The best shape of cluster for the Kondo–Heisenberg model on the diamond lattice at n = 1

Spin-½ electrons move on an infinite three-dimensional lattice with sites A and B in each cell. Each site i also has a localized spin ½, labelled i′. Each cell's bonds, with the far end's cell offset in brackets, are A–B, B–A(1,0,0), B–A(0,1,0), B–A(0,0,1). Each site has four bonds.

  H = Σ_bonds [−t T_ij + J′ S_i′·S_j′] + Σ_sites J_K S_i·S_i′,

with T_ij = Σ_σ (c†_iσ c_jσ + h.c.) and S_i the spin at i. Here t = 1, J′ = 0.2 and J_K = 0.5. There is n = 1 electron per site, and e is the ground-state energy per site.

Which of these clusters of five sites gives the highest lower bound on e? Sites are named by position, so B100 is site B of cell (1,0,0).
  (a) A010 B010 A011 B100 A110
  (b) A001 B001 A010 B010 A011
  (c) A000 B000 A001 A010 A100

Bounds are rounded outwards (lower ones down, upper ones up). Gaps come from the printed numbers.

Averaging a ground state over the lattice's symmetries keeps its energy and gives equivalent terms equal means. All sites are equivalent. So if a cluster operator h has the same total coefficient, for each type of term, as one cell of H, then 2e = ⟨h⟩, which is at least the lowest level λ of h over all sectors of particle number and Sᶻ. Particle–hole symmetry makes a chemical potential unnecessary. A cluster's means refer to the lowest state of h, or to a mixture if there are several. A cell has four bonds, so with the sites numbered as listed, equal weights are:
cluster | bonds | shape | weight of a bond | of a site
(a) | 12 23 25 45 | tree | 1 | 2/5
(b) | 12 25 34 45 | path | 1 | 2/5
(c) | 12 23 24 25 | star | 1 | 2/5

Upper bounds come from trial states. Uncorrelated sites, filled at random so as to minimize just the on-site terms, have energy −0.375. A Fermi sea among frozen local spins (hardly any net spin) gives e ≤ −1.9042. Separate rods holding 5/8 of the bonds, in matrix-product states of bond dimension 50, give e ≤ −1.4968. A gap is the distance from a lower bound to −1.9042, relative to the energy −0.375 + 1.9042 = 1.5292 gained over the uncorrelated sites.

N lists the particle numbers in one optimal mixture, with uncertified probabilities.
cluster | equal weights | optimized weights | gap | N | seconds
(a) | −2.8567 | −2.4864 | 38% | 2 (0.022), 3 (0.053), 4 (0.031), 5 (0.795), 6 (0.031), 7 (0.046), 8 (0.022) | 6
(b) | −2.9725 | −2.8621 | 63% | 5 | 2
(c) | −2.3155 | −2.1621 | 17% | 2 (0.05), 3 (0.08), 4 (0.16), 5 (0.30), 6 (0.19), 7 (0.17), 8 (0.05) | 2

Cluster (c) is best either way. Reweighting helps (a) most, by 0.3703.

The weights of (b) round to
  h = −1.33(T_12 + T_34)/2 − 2.67(T_25 + T_45)/2 − 0.04(S_1·S_1′ + S_3·S_3′)/2 + 0.73(S_2·S_2′ + S_4·S_4′)/2 + 0.31 S_5·S_5′ + 0.26(S_1′·S_2′ + S_3′·S_4′)/2 + 0.54(S_2′·S_5′ + S_4′·S_5′)/2.
With 0, 1, 2, … electrons the lowest levels are about −0.37, −2.40, −4.39, −5.10, −5.723, −5.724, −5.723, −5.10, −4.39, −2.40, −0.37. The proved minimum gives e ≥ −5.7243/2 ≥ −2.8622. A separate certificate, not shown, has less rounded coefficients, and its own minimum over all particle numbers gives −2.8621.

The weights of (a) round to
  h = −2.67(T_12 + T_23)/2 − 1.33 T_25 + S_2·S_2′ + 0.53(S_1′·S_2′ + S_2′·S_3′)/2 + 0.27 S_2′·S_5′.
The levels are about −0.33, −2.84, −4.973, −4.973, −4.973, −4.973, −4.973, −4.973, −4.973, −2.84, −0.33. The proved minimum gives e ≥ −4.9727/2 ≥ −2.4864.

For (c), h is the sum over rows of the coefficient times the average of the operators.
operators | equal share | mean at equal shares (uncertified) | optimized coefficient, rounded
S_i·S_i′, total 1:
  S_1·S_1′, S_3·S_3′, S_4·S_4′, S_5·S_5′ | 4/5 | −0.46 | 0
  S_2·S_2′ | 1/5 | −0.02 | 1
The terms that leave no choice add −4(T_12 + T_23 + T_24 + T_25)/4 + 0.8(S_1′·S_2′ + S_2′·S_3′ + S_2′·S_4′ + S_2′·S_5′)/4.
The levels are about −0.30, −2.52, −4.324, −4.324, −4.324, −4.324, −4.324, −4.324, −4.324, −2.52, −0.30. The proved minimum gives e ≥ −4.3241/2 ≥ −2.1621. Equal weights let ⟨S_2·S_2′⟩ exceed ⟨S_1·S_1′⟩ by 0.44, and the optimum brings both to about −0.05.

The gap 0.2579 of (c) splits among the terms of H by the difference of their uncertified means:
term | coefficient per site | mean in the bound | in the best trial state | part of the gap
T_ij | −2 | 0.994 | 0.896 | 0.196
S_i·S_i′ | 0.5 | −0.051 | −0.026 | 0.013
S_i′·S_j′ | 0.4 | −0.372 | −0.250 | 0.049

Two shapes can share H, each adding its own λ. Pairing (c) with (a) gains nothing at this precision. No other pair was tried.

Result: −2.1621 ≤ e ≤ −1.9042, a gap of 17%. The lower bound comes from cluster (c), as worked above.

With J_K and J′ tripled, the optimized bounds become (a) −2.9034, (b) −3.3009 and (c) −2.5624, so the lead is unchanged.